Weighted cluster bounds for the extended Hubbard model on the square lattice at n = 1

Spin-½ electrons move on an infinite two-dimensional lattice. The bond vectors, in the lattice basis, are (1,0), (0,1). Each site has four bonds.

  H = Σ_bonds [−t T_ij + V q_i q_j] + Σ_sites (U/2) q_i²,

with T_ij = Σ_σ (c†_iσ c_jσ + h.c.) and q_i = n_i − 1. Here t = 1, V = −0.5 and U = 5. There is n = 1 electron per site, and e is the ground-state energy per site. How well do clusters of 2 to 8 sites bound e from below?

Bounds are rounded outwards (lower ones down, upper ones up), and levels are rounded down unless marked “about”. Unless stated otherwise, gaps and percentages come from the printed numbers.

Single bonds. Sharing each site's terms equally among its bonds writes H as a sum of two-site operators h.
  2 per cell: h = −T_12 − 0.5 q_1 q_2 + 0.625(q_1² + q_2²). Its covalent and even ionic singlets form [[0, −2], [−2, 1.75]]. With N = 0 to 4 electrons the lowest levels are 0.75, −0.375, 0.875 − 0.125√305 ≥ −1.3081, −0.375 and 0.75.
The minima add, so e ≥ 2 × (−1.3081) = −2.6162.

Upper bounds come from trial states. Uncorrelated sites, filled at random so as to minimize just the on-site terms, have energy 0. A Hartree–Fock state in a doubled cell (local spins up to 0.40, hardly any net spin) gives e ≤ −0.6396. Separate strips holding 7/8 of the bonds, in matrix-product states of bond dimension 120, give e ≤ −0.6282. A gap is the distance from a lower bound to −0.6396, relative to the energy 0.6396 gained over the uncorrelated sites.

Anderson's clusters. Averaging a ground state over the lattice's symmetries keeps its energy and gives equivalent terms equal means. So if a cluster operator h has the same total coefficient, for each type of term, as one cell of H, then e = ⟨h⟩, which is at least the lowest level λ of h over all sectors of particle number and Sᶻ. Particle–hole symmetry makes a chemical potential unnecessary. A cluster's means refer to the lowest state of h, or to a mixture if there are several. The table gives the lower bound on e when each total is shared equally, and when the shares are optimized. Sites are named by position, so 10 is the site at (1,0).
row | sites | shape | bonds | largest sector | equal weights | optimized | gap | seconds
(a) | 00 01 10 | path | 2 | 9 | −1.7815 | −1.6943 | 165% | <0.1
(b) | 00 01 10 11 | 4-ring | 4 | 36 | −1.2226 | −1.2226 | 91% | <0.1
(c) | 00 01 02 11 | star | 3 | 36 | −1.4767 | −1.2924 | 102% | <0.1
(d) | 00 01 02 10 11 | 4-ring, one dangling site | 5 | 100 | −1.2640 | −1.1210 | 75% | 0.2
(e) | 01 10 11 12 21 | star | 4 | 100 | −1.3092 | −1.0533 | 65% | 0.1
(f) | 00 01 02 10 11 12 | two 4-rings | 7 | 400 | −1.1581 | −1.0787 | 69% | 0.4
(g) | 01 02 10 11 12 21 | 4-ring, two dangling sites | 6 | 400 | −1.2101 | −1.0297 | 61% | 0.7
(h) | 00 01 02 10 11 12 21 | two 4-rings, one dangling site | 8 | 1225 | −1.1526 | −1.0024 | 57% | 2
(i) | 00 01 02 10 11 12 20 21 | three 4-rings | 10 | 4900 | −1.0737 | −0.9515 | 49% | 12
(j) | 01 02 10 11 12 13 21 22 | two 4-rings, two dangling sites | 9 | 4900 | −1.1892 | −0.9712 | 52% | 4
With equal weights (d), (e) and (j) each lose to some smaller cluster. Optimized, (e) with 5 sites beats every equal-weight row. At equal size, optimized (e) beats (d) and (g) beats (f) despite having fewer bonds.

Number the sites as listed, from 1. Row (a) has bonds 12 13. Its optimized weights round to
  h = −2(T_12 + T_13)/2 + 2.19 q_1² + 0.31(q_2² + q_3²)/2 − (q_1 q_2 + q_1 q_3)/2.
With 0, 1, 2, … electrons the lowest levels are about 1.50, −0.53, −1.63, −1.694, −1.63, −0.53, 1.50. The proved minimum gives e ≥ −1.6943.

Row (e) has bonds 13 23 34 35. Its optimized weights round to
  h = −2(T_13 + T_23 + T_34 + T_35)/4 + 0.06(q_1² + q_2² + q_4² + q_5²)/4 + 2.44 q_3² − (q_1 q_3 + q_2 q_3 + q_3 q_4 + q_3 q_5)/4.
The levels are about 1.50, −0.41, −1.054, −1.046, −1.046, −1.053, −1.046, −1.046, −1.054, −0.41, 1.50. The proved minimum gives e ≥ −1.0540. A separate certificate, not shown, has less rounded coefficients, and its own minimum over all particle numbers gives −1.0533.

Row (g) has bonds 12 14 25 34 45 46. Its optimized weights round to
  h = −0.5(T_12 + T_25)/2 − 1.01(T_14 + T_45)/2 − 0.49(T_34 + T_46)/2 + 0.44(q_1² + q_5²)/2 + 0.27 q_2² + 0.07(q_3² + q_6²)/2 + 1.72 q_4² − 0.94(q_1 q_2 + q_2 q_5)/2 − 0.6(q_1 q_4 + q_4 q_5)/2 + 0.54(q_3 q_4 + q_4 q_6)/2.
The levels are about 1.50, −0.44, −0.97, −1.003, −1.031, −1.031, −1.030, −1.031, −1.031, −1.003, −0.97, −0.44, 1.50. The proved minimum gives e ≥ −1.0310. A separate certificate with less rounded coefficients gives −1.0297.

Row (j) has bonds 12 14 25 34 45 47 56 58 78. In its certificate, h is the sum over rows of the coefficient times the average of the operators.
operators | equal share | mean at equal shares (uncertified) | optimized coefficient, rounded
T_ij, total −2:
  T_12, T_78 | 2/9 | 1.29 | −0.2
  T_14, T_25, T_47, T_58 | 4/9 | 0.71 | −1
  T_34, T_56 | 2/9 | 1.29 | −0.28
  T_45 | 1/9 | 0.44 | −0.52
q_i², total 2.5:
  q_1², q_2², q_7², q_8² | 1/2 | 0.24 | 0.65
  q_3², q_6² | 1/4 | 0.19 | 0.01
  q_4², q_5² | 1/4 | 0.30 | 1.84
q_i q_j, total −1:
  q_1 q_2, q_7 q_8 | 2/9 | −0.13 | −0.1
  q_1 q_4, q_2 q_5, q_4 q_7, q_5 q_8 | 4/9 | −0.05 | −0.51
  q_3 q_4, q_5 q_6 | 2/9 | −0.13 | −0.05
  q_4 q_5 | 1/9 | −0.02 | −0.34
The levels are about 1.50, 0.52, −0.26, −0.45, −0.64, −0.80, −0.935, −0.954, −0.971, −0.954, −0.935, −0.80, −0.64, −0.45, −0.26, 0.52, 1.50. The proved minimum gives e ≥ −0.9712. Equal weights let ⟨T_34⟩ exceed ⟨T_45⟩ by 0.85, and the optimum brings both to about 0.83.

Reweighting (j) gains 0.2180, or 40% of its gap at equal weights. By the unrounded bounds of separate runs, reweighting only T_ij gives 37% of that gain, only q_i q_j gives 22% and only q_i² gives 15%. Reweighting all but T_ij gives 56%, all but q_i q_j gives 99% and all but q_i² gives 38%.

The gap 0.3316 of (j) splits among the terms of H by the difference of their uncertified means:
term | coefficient per site | mean in the bound | in the best trial state | part of the gap
T_ij | −2 | 0.834 | 0.569 | 0.530
q_i² | 2.5 | 0.257 | 0.183 | −0.185
q_i q_j | −1 | −0.053 | −0.040 | −0.013

Result: −0.9515 ≤ e ≤ −0.6396, a gap of 49%. The lower bound comes from row (i), by a separate certificate that is not shown.